Entropy of the four-colouring problem on a two-dimensional net with coordination 3, 4, 5 and 6

The infinite net has sites A, B, C and D in each cell (x,y). The bonds are A–A(0,1), A–B, A–D, A–D(0,−1), B–B(0,1), B–C, C–D(−1,−1), C–D(−1,1), D–D(0,1) and their translates, where a bare letter means cell 0. Each site has one of the colours a, b, c, d, and δᵢⱼ is 1 for equal colours and 0 otherwise. The Boltzmann weight has a factor (1 − δᵢⱼ) for each bond. Z sums these weights on a box of N sites with free boundaries. Bound p = lim (ln Z)/N, the entropy per site.

Bounds are rounded outwards (lower ones down, upper ones up). Gaps and percentages come from the printed numbers.

Label sublattices by y mod 2, and give the states a, b, c, d independent probabilities (0, 0, 0, 1) on A₀; (0, 1, 0, 0) on A₁; (0, 1/2, 1/2, 0) on B₀ and C₁; (1/2, 0, 0, 1/2) on B₁ and C₀; (1, 0, 0, 0) on D₀; (0, 0, 1, 0) on D₁, which breaks no exclusion. No state has an entropy above p, so p ≥ 0.3465.

Order the sites by y, then x, then letter, and write the weight as a product of one factor W per site, which depends on that site and on a few earlier ones, its shield. Summing over the last site turns its W into a number R(shield), and so on backwards, so each site multiplies Z by between min R and max R. Moving a positive factor from some sites in one W to their translates in another leaves p unchanged, and can make R more even. Each site is numbered 0, and its shield 1, 2, … is the first k of its list, but always includes those before the semicolon, with which it interacts.
A: D(0,−1), A(0,−1); C(1,−1), B(0,−1), D(−1,−1), D(−1,0), B(1,−1), A(−1,0), D(1,−1)
B: A, B(0,−1); D(−1,−1), D(−1,0), D(0,−1), C(1,−1), A(−1,0), B(−1,0), B(1,−1)
C: B, D(−1,−1); D(−1,0), A(−1,0), B(−1,0), D(−2,0), A, C(−1,0), D(0,−1)
D: A, C(1,−1), D(0,−1); B, B(1,−1), D(−1,0), D(1,−1), A(1,−1), C(2,−1)
Shield states are listed up to permuting the colours. States that break an exclusion within the shield cannot occur, and are left out.

With nothing moved, only the sites that interact with site 0 matter.
A: With the exclusion already obeyed on 1–2, W = (1 − δ₀₁)(1 − δ₀₂), and R = 2 always.
B: W = (1 − δ₀₁)(1 − δ₀₂), so R(aa) = 3, R(ab) = 2.
C: W = (1 − δ₀₁)(1 − δ₀₂), so R(aa) = 3, R(ab) = 2.
D: With the exclusion already obeyed on 1–3, W = (1 − δ₀₁)(1 − δ₀₂)(1 − δ₀₃), so R(aab) = R(abb) = 2, R(abc) = 1.
Hence 2 × 2 × 2 × 1 ≤ e^(4p) ≤ 2 × 3 × 3 × 2, and 0.519 ≤ p ≤ 0.896.

At k = 3, move factors from 1,3 of A to 3,0 of C; 1,2 of C to 0,3 of B; 1,2 of D to 0,3 of A and 2,3 of D to 0,3 of C.
A: With the exclusion already obeyed on 1–2, W = (1 − δ₀₁)(1 − δ₀₂) · (3/2)^δ₁₃ · 2^δ₀₃, so R(aba) = R(abc) = 2×3/2 = 3, R(abb) = 2.
B: W = (1 − δ₀₁)(1 − δ₀₂) · (3/2)^δ₀₃, so R(aaa) = 3, R(aab) = 3/2 + 2 = 7/2, R(aba) = R(abb) = 2, R(abc) = 3/2 + 1 = 5/2.
C: With the exclusion already obeyed on 2–3, W = (1 − δ₀₁)(1 − δ₀₂) · (2/3)^(δ₀₃ + δ₁₂) · 2^δ₀₃, so R(aab) = 8/9 + 2×2/3 = 20/9, R(aba) = 2, R(abc) = 4/3 + 1 = 7/3.
D: With the exclusion already obeyed on 1–3, W = (1 − δ₀₁)(1 − δ₀₂)(1 − δ₀₃) · (1/2)^(δ₁₂ + δ₂₃), and R = 2×1/2 = 1 always.
Hence 2 × 2 × 2 × 1 ≤ e^(4p) ≤ 3 × 7/2 × 7/3 × 1, and 0.519 ≤ p ≤ 0.800.

At k = 4, move factors from 1,3 of A to 3,0 of C; 2,3 of A to 4,0 of C; 1,2 of B to 0,4 of A; 1,2 of C to 0,3 of B; 1,3 of C to 0,4 of B; 1,2 of D to 0,3 of A and 2,3 of D to 0,3 of C.
A: With the exclusion already obeyed on 1–2 and 2–4, W = (1 − δ₀₁)(1 − δ₀₂) · (8/5)^δ₁₃ · (3/2)^δ₂₃ · (7/5)^δ₀₄ · 2^δ₀₃, so R(abaa) = 2×8/5 = 16/5, R(abac) = 56/25 + 8/5 = 96/25, R(abba) = R(abca) = 2×3/2 = 3, R(abbc) = 21/10 + 3/2 = 18/5, R(abcc) = 14/5 + 1 = 19/5, R(abcd) = 2 + 7/5 = 17/5.
B: With the exclusion already obeyed on 3–4, W = (1 − δ₀₁)(1 − δ₀₂) · (5/7)^δ₁₂ · (4/3)^δ₀₃ · (6/7)^δ₀₄, so R(aaab) = 100/49, R(aaba) = 20/21 + 2×5/7 = 50/21, R(aabc) = 335/147, R(abab) = R(abba) = 2, R(abac) = R(abbc) = 6/7 + 1 = 13/7, R(abca) = R(abcb) = 7/3, R(abcd) = 46/21.
C: With the exclusion already obeyed on 2–3, 2–4 and 3–4, W = (1 − δ₀₁)(1 − δ₀₂) · (5/8)^δ₀₃ · (2/3)^δ₀₄ · (3/4)^δ₁₂ · (7/6)^δ₁₃ · 2^δ₀₃, so R(aabc) = 15/16 + 1/2 + 3/4 = 35/16, R(abac) = 7/9 + 7/6 = 35/18, R(abca) = 5/4 + 1 = 9/4, R(abcd) = 5/4 + 2/3 = 23/12.
D: With the exclusion already obeyed on 1–3 and 1–4, W = (1 − δ₀₁)(1 − δ₀₂)(1 − δ₀₃) · (1/2)^(δ₁₂ + δ₂₃), and R = 2×1/2 = 1 always.
Hence 3 × 13/7 × 23/12 × 1 ≤ e^(4p) ≤ 96/25 × 50/21 × 9/4 × 1, and 0.592 ≤ p ≤ 0.756.

Next, arbitrary moved factors are optimized for each side separately, the lower one by a local search. The upper bound is then the Markov entropy decomposition, which replaces the entropy per site by that of a site given its shield. Gaps are relative to Δ ≈ 0.691, the midpoint of the best bounds.
k | shield states | p ≥ | p ≤ | gap/Δ | time
2 | 8 | 0.519 | 0.896 | 55% | 0.08 s
3 | 14 | 0.519 | 0.795 | 40% | 0.06 s
4 | 28 | 0.612 | 0.749 | 20% | 0.07 s
5 | 83 | 0.634 | 0.734 | 14% | 0.09 s
6 | 296 | 0.656 | 0.717 | 8.8% | 0.1 s
7 | 846 | 0.667 | 0.709 | 6.1% | 0.3 s
8 | 2,090 | 0.673 | 0.707 | 4.9% | 1 s
9 | 7,348 | 0.676 | 0.705 | 4.2% | 9 s

The Bethe approximation, 0.7390, lies 4.9% of Δ above the best upper bound. At k = 6, the upper bound is 0.896 with nothing moved, no better with one-site factors, 0.733 with pairs, 0.724 with triples and 0.717 with four-site factors, as with all factors.